Two-electron density-matrix bounds for H₂CNS, (9e, 8o)

The model geometry is planar Cs, with these bond lengths in Å: C–N 1.27; N–S 1.58; C–H1 1.09; C–H2 1.10. Angles: S–N–C 146°, H1–C–N 119°, H2–C–N 122°. Dihedral: H1–C–N–S 180°. H is the Coulomb Hamiltonian of 9 electrons in the 8 natural orbitals of a ²A′ CASSCF/def2-SVP solution, with 11 inner orbitals (9 a′, 2 a″) kept full. This finite model is defined by its integrals in double precision, and its lower bounds say nothing about the continuum.

Orbitals (Cs labels; main atomic weights):
1 (a′): in-plane π(N–S); N 2p 59%, S 3p 24%
2 (a′): σ(C–N, C–H2); C 2p 24%, C 2s 24%, N 2p 23%
3 (a′): σ(C–N, C–H2); C 2p 48%, H2 1s 22%
4 (a″): π(C–N); N 2p 53%, C 2p 46%
5 (a′): in-plane π*(N–S); S 3p 74%, N 2p 21%
6 (a″): π*(C–N); C 2p 52%, N 2p 42%
7 (a′): σ*(C–N, C–H2); C 2s 31%, H2 1s 31%, C 2p 18%
8 (a′): σ*(C–N, C–H2); C 2p 46%, H2 1s 20%, N 2s 15%

The determinant Φ with occupations |22221000⟩ and unpaired spins up lies at −490.7381 hartree. E is H's lowest doublet eigenvalue, in millihartree (mEh) from there, and −E will be called the correlation energy. How closely does each positivity condition bound E, and what does it forbid?

Energy bounds are rounded outwards (lower ones down, upper ones up). The gaps and percentages that follow come from the printed numbers, and are rounded down where marked ≥.

⟨H⟩ is linear in the one- and two-electron density matrices (the moments), so its minimum under conditions that every state obeys is a lower bound, here certified in interval arithmetic. The minimizing moments are called the optimum. With annihilators a, occupations n = a†a and their total N, ⟨B†B⟩ ≥ 0 for any linear combination B of monomials aa (D), a†a† (Q) or a†a (G). For aaa (T1) or a†aa (T2), the three-electron terms cancel in ⟨B†B + BB†⟩ ≥ 0. With S_z = S = 1/2, the sum rules are ⟨X(N↑ − 5)⟩ = ⟨X(N↓ − 4)⟩ = ⟨XS₊⟩ = 0 for X = 1 or a†a. They fix 10 ↑↑, 20 ↑↓ and 6 ↓↓ electron pairs, and 3, 12 and 6 hole pairs. The 1,596 distinct moments fill blocks of these sizes.
operators | A′ | A″
D, Q, ΔS_z = 0 | 40 | 24
D, Q, ΔS_z = ±1 | 16 | 12
G, ΔS_z = 0 | 80 | 48
G, ΔS_z = ±1 | 40 | 24
T1, ΔS_z = ±1/2 | 120 | 104
T1, ΔS_z = ±3/2 | 26 | 30
T2, ΔS_z = ±1/2 | 408 | 328
T2, ΔS_z = ±3/2 | 120 | 104

H couples Φ by V = 162 mEh to a function with occupations |22201200⟩ that lies Δ = 777 above it, so those two alone reach about Δ/2 − √(V² + Δ²/4) = −32. Full CI (1,204 ²A′ functions) gives a state Ψ with the leading weights |22221000⟩ 0.943, |22201200⟩ 0.027, |22111101⟩ 0.0046, |21211110⟩ 0.0040, |21121011⟩ 0.0036, |20221020⟩ 0.0022 and occupations 1.993, 1.984, 1.981, 1.929, 1.003, 0.072, 0.022, 0.017. Ψ proves E ≤ −90.125 and is numerically exact, so a lower bound's gap to that is its own slack. Among cheaper upper bounds, CISD (148 functions) gives −86.5, CISDT (504 functions) gives −87.0 and CISDTQ (936 functions) gives −90.079, with excitations counted by orbital occupations.

In the ladder, Pauli caps each spin orbital at one electron. An eigenvalue is the least value of a condition's mean square over B with coefficients of norm 1, and the last column has those below −10⁻⁵ of the next two conditions, at each optimum.
conditions | E ≥ | gap | gap over −E | seconds | eigenvalues
D | −5725 | 5634.875 | 6252% | 1.2 | Q −3.4, G −16
D+Pauli | −3761 | 3670.875 | 4073% | 1.1 | Q −1.0, G −5.4
DQ | −531 | 440.875 | 489% | 1.2 | G −1.3, T1 −0.31
DG | −106.27 | 16.145 | 18% | 1.6 | Q −0.033, T1 −0.033
DQG | −100.16 | 10.035 | 11% | 1.8 | T1 −0.0080, T2 −0.012
DQG+T1 | −93.51 | 3.385 | 3.8% | 3.6 | T2 −0.0024
DQG+T2 | −90.393 | 0.268 | 0.30% | 25 | –
DQG+T1+T2 | −90.393 | 0.268 | 0.30% | 26 | –

D alone lets orbital 3 [σ(C–N, C–H2)] hold 3.77 electrons, and Pauli closes 35% of the D gap.

The D+Pauli optimum violates Q, for example on orbital 1 [in-plane π(N–S)]. For B = a†₁↑a†₁↓, B†B = (1−n₁↑)(1−n₁↓) = 1 − n₁↑ − n₁↓ + n₁↑n₁↓ has the mean 0.001 in Ψ, but −0.946 in that optimum. In all, Q closes 88% of the D+Pauli gap. Imposing this inequality alone gives E ≥ −3685, or 2.4% of the gain from Q.

The DQ optimum violates G, for example on orbitals 2 [σ(C–N, C–H2)] and 7, 8 [σ*(C–N, C–H2)]. Take B₁ = a†₂↑a₈↑ and B₂ = a†₇↑a₈↑.
rounded mean of | Ψ | DQ
B₁†B₁ = (1−n₂↑)n₈↑ = n₈↑ − n₂↑n₈↑ | 0.002 | 0.039
B₂†B₂ = (1−n₇↑)n₈↑ = n₈↑ − n₇↑n₈↑ | 0.008 | 0.005
B₁†B₂ = −n₈↑a†₇↑a₂↑ | 0.000 | −0.107
In the last column the cross term's size exceeds the Cauchy–Schwarz limit √(0.039×0.005) = 0.014. For B = B₁ + B₂, ⟨B†B⟩ = 0.039 + 0.005 − 2×0.107 = −0.170, against 0.010 in Ψ. In all, G closes 98% of the DQ gap. Imposing this 2×2 block alone gains next to nothing. All of G on these 3 orbitals gives E ≥ −521, or 2.3% of the gain from G.

The DG optimum violates Q, for example on orbitals 1 [in-plane π(N–S)], 4 [π(C–N)], 5 [in-plane π*(N–S)] and 6 [π*(C–N)]. Take B₁ = a†₄↓a†₆↑ and B₂ = a†₁↓a†₅↑.
rounded mean of | Ψ | DG
B₁†B₁ = (1−n₄↓)(1−n₆↑) = 1 − n₄↓ − n₆↑ + n₄↓n₆↑ | 0.006 | 0.006
B₂†B₂ = (1−n₁↓)(1−n₅↑) = 1 − n₁↓ − n₅↑ + n₁↓n₅↑ | 0.000 | −0.001
B₁†B₂ = a₆↑a₄↓a†₁↓a†₅↑ = a†₁↓a†₅↑a₆↑a₄↓ | 0.000 | −0.006
The last column's −0.001 for B₂ is already impossible, and the cross term makes it worse. For B = B₁ + B₂, ⟨B†B⟩ = 0.006 − 0.001 − 2×0.006 = −0.007, against 0.006 in Ψ. In all, Q closes 38% of the DG gap. Imposing this 2×2 block alone gives E ≥ −106.21, or 1.0% of the gain from Q. All of Q on these 4 orbitals gives E ≥ −105.10, or 19% of that gain.

The DQG optimum violates T1, for example on orbitals 1 [in-plane π(N–S)], 4 [π(C–N)] and 5 [in-plane π*(N–S)]. For B = a₅↓a₄↓a₁↓ (braces are anticommutators), {B†, B} = n₁↓n₄↓n₅↓ + (1−n₁↓)(1−n₄↓)(1−n₅↓) = 1 − n₁↓ − n₄↓ − n₅↓ + n₁↓n₄↓ + n₁↓n₅↓ + n₄↓n₅↓ has the mean 0.0008 in Ψ, but −0.0011 in that optimum. In all, T1 closes 66% of the DQG gap. Imposing this inequality alone gains next to nothing. All of T1 on these 3 orbitals gives E ≥ −100.13, or 0.5% of the gain from T1.

The DQG optimum violates T2, for example on orbitals 4 [π(C–N)], 5 [in-plane π*(N–S)] and 6 [π*(C–N)]. Take B₁ = a†₅↓a₄↓a₄↑ and B₂ = a†₅↓a₆↓a₆↑.
rounded mean of | Ψ | DQG
{B₁†, B₁} = n₄↑n₄↓(1−n₅↓) + (1−n₄↑)(1−n₄↓)n₅↓ = n₅↓ + n₄↑n₄↓ − n₄↑n₅↓ − n₄↓n₅↓ | 0.9548 | 0.9502
{B₂†, B₂} = (1−n₅↓)n₆↑n₆↓ + n₅↓(1−n₆↑)(1−n₆↓) | 0.0302 | 0.0275
{B₁†, B₂} = [(1−n₅↓) + n₅↓]a†₄↑a†₄↓a₆↓a₆↑ = a†₄↑a†₄↓a₆↓a₆↑ | −0.1625 | −0.1659
In the last column the cross term's size exceeds the Cauchy–Schwarz limit √(0.9502×0.0275) = 0.1616. For B = B₁ + 6B₂, ⟨B†B + BB†⟩ = 0.9502 + 36×0.0275 − 12×0.1659 = −0.0506, against 0.0920 in Ψ. In all, T2 closes 97% of the DQG gap. Imposing this 2×2 block alone gains next to nothing. All of T2 on these 3 orbitals gains next to nothing.

T2 closes 92% of the DQG+T1 gap. Its eigenvalue −0.0024 at that optimum belongs to B = 0.44 n₄↑a₆↑ − 0.28 n₆↓a₆↑ + 0.22 n₄↓a₆↑ − 0.22 n₇↑a₆↑ − 0.21 n₈↓a₆↑ + …

The optima's moments, here and above, are uncertified. In this selection, n with no arrow counts both spins, and S is an orbital's spin.
rounded mean of | Ψ | DQG+T1+T2 | DQG+T1 | DQG | DQ
n₁ | 1.993 | 1.992 | 1.990 | 1.986 | 1.641
n₂ | 1.984 | 1.984 | 1.983 | 1.980 | 1.706
n₃ | 1.981 | 1.980 | 1.978 | 1.977 | 1.638
n₄ | 1.929 | 1.928 | 1.924 | 1.920 | 1.692
n₅ | 1.003 | 1.003 | 1.004 | 1.007 | 1.153
n₆ | 0.072 | 0.073 | 0.079 | 0.087 | 0.464
n₇ | 0.022 | 0.023 | 0.023 | 0.024 | 0.390
n₈ | 0.017 | 0.017 | 0.018 | 0.020 | 0.318
a†₆↑a†₆↓a₄↓a₄↑ | −0.163 | −0.163 | −0.166 | −0.166 | −0.333
a†₇↑a†₇↓a₂↓a₂↑ | −0.048 | −0.049 | −0.052 | −0.057 | −0.080
a†₈↑a†₈↓a₃↓a₃↑ | −0.044 | −0.044 | −0.047 | −0.056 | −0.078
S₄·S₆ | −0.008 | −0.007 | −0.007 | −0.007 | 0.010

So −90.393 ≤ E ≤ −90.125. CISD provably holds at least 86.5/100.16 ≥ 86.3% of the correlation energy by DQG, and 86.5/90.393 ≥ 95.6% by DQG+T1+T2.